Ground state of a quantum tree with seven Dirichlet ends

The wires are AB, AD, BC, CF, DE, DG, EH, HI, AO, BO, CO, EO, HO, IO, IO of length 1. On each, the Hamiltonian is −d²/dx². At an end marked O, ψ = 0. At the vertices A to I, ψ is continuous and its outgoing slopes add up to zero. Bound the lowest level λ₁.

Bounds are rounded outwards (lower ones down, upper ones up), and the tabulated energies are rounded up. Gaps come from the printed bounds.

The total length is 15, and cutting CF or DG would isolate a part from O, so rearrangement onto an interval with one free end gives λ₁ ≥ π²/900 ≥ 0.0109.

The torsion function w solves −w″ = 1. Its vertex values, named after the vertices, obey Σ(own − neighbour's)/ℓ = Σℓ/2, summed over a vertex's wires, of lengths ℓ:

6A − 2B − 2D = 3
−2A + 6B − 2C = 3
−2B + 6C − 2F = 3
−2A + 6D − 2E − 2G = 3
−2D + 6E − 2H = 3
−2C + 2F = 1
−2D + 2G = 1
−2E + 6H − 2I = 3
−2H + 6I = 3

So (A, B, C, D, E, F, G, H, I) = (1450, 1254, 1301, 2085, 1372, 1638, 2422, 1020, 677)/674.

wire | ℓ | w, with x from the first end | maximum | ∫w | ∫w²
AB | 1 | 725/337 + 141x/674 − x²/2 | 2.173 at x = 141/674 | 2.0893 | 4.3735
AD | 1 | 725/337 + 486x/337 − x²/2 | 3.093 at D | 2.7057 | 7.3964
BC | 1 | 627/337 + 192x/337 − x²/2 | 2.023 at x = 192/337 | 1.9787 | 3.9172
CF | 1 | 1301/674 + x − x²/2 | 2.430 at F | 2.2636 | 5.1461
DE | 1 | 2085/674 − 188x/337 − x²/2 | 3.093 at D | 2.6479 | 7.1059
DG | 1 | 2085/674 + x − x²/2 | 3.5935 at G | 3.4268 | 11.7652
EH | 1 | 686/337 − 15x/674 − x²/2 | 2.036 at E | 1.8578 | 3.4756
HI | 1 | 510/337 − 3x/337 − x²/2 | 1.513 at H | 1.3422 | 1.8246
AO | 1 | 725/337 − 1113x/674 − x²/2 | 2.151 at A | 1.1590 | 1.7304
BO | 1 | 627/337 − 917x/674 − x²/2 | 1.861 at B | 1.0136 | 1.3172
CO | 1 | 1301/674 − 482x/337 − x²/2 | 1.930 at C | 1.0485 | 1.4112
EO | 1 | 686/337 − 1035x/674 − x²/2 | 2.036 at E | 1.1011 | 1.5592
HO | 1 | 510/337 − 683x/674 − x²/2 | 1.513 at H | 0.8400 | 0.8979
IO | 1 | 677/674 − 170x/337 − x²/2 | 1.004 at I | 0.5856 | 0.4283
IO | 1 | 677/674 − 170x/337 − x²/2 | 1.004 at I | 0.5856 | 0.4283

For a positive function, the least value of −w″/w is a lower bound (Barta), so λ₁ ≥ 1/max w ≥ 0.2782. As a trial state, w gives λ₁ ≤ ∫w/∫w² ≈ 24.645/52.777, at most 0.4670.

Grounding one more vertex (ψ = 0 there) gives a lowest level of at most λ₂. The new torsion function peaks at 77/34 for A, 28/9 for B, 3.400 for C, 57/26 for D, 7/3 for E, 7/2 for F, 2.307 for G, 16/5 for H and 3.492 for I. With D grounded it has A = 25/26, B = 18/13, C = 22/13, E = 6/7, F = 57/26, G = 1/2, H = 15/14, I = 6/7 and peaks at F, so Barta gives λ₂ ≥ 0.456.

With more digits, the energy of w is 24.6454/52.7769 ≈ 0.46697, and its variance is 15/52.7769 − 0.46697² ≈ 0.06615. Temple's inequality needs λ₂ above that energy, so 0.456 is of no use with w. Each further step solves −v″ = w and replaces w by v. The table gives its energy and variance, and Temple's bound both with λ₂ ≥ 0.456 and with λ₂ ≥ 0.693, which an exact count of levels proves.

step | upper | variance | lower, with 0.456 | with 0.693 | smaller gap/upper | time so far
1 | 0.4670 | 0.06615 | no bound | 0.1743 | 63% | <1 ms
2 | 0.4342 | 0.003586 | 0.2697 | 0.4203 | 3.2% | 2 ms
3 | 0.4296 | 0.000595 | 0.4070 | 0.4273 | 0.54% | 4 ms
4 | 0.428592 | 0.0001462 | 0.42325 | 0.42803 | 0.13% | 6 ms

With the bound on λ₂ at 1.62 times the last energy, this converges slowly. On a wire of length ℓ, a solution of energy k² is fixed by its end values, which allows an exact count. The number of levels below k² is Σ⌊kℓ/π⌋ plus the number of negative Gaussian pivots of the vertex matrix with diagonal Σ cot kℓ and off-diagonals −1/sin kℓ.

Here every kℓ is below π, so only the pivots count.

k | pivots, A to I | count
0.6543 | 3.91, 3.22, 3.07, 3.03, 3.02, 0.410, 0.109, 0.692, 0.0087 | 0
0.6544 | 3.91, 3.22, 3.07, 3.03, 3.02, 0.410, 0.108, 0.681, −0.051 | 1

The count alone gives 0.42810 ≤ λ₁ ≤ 0.42824.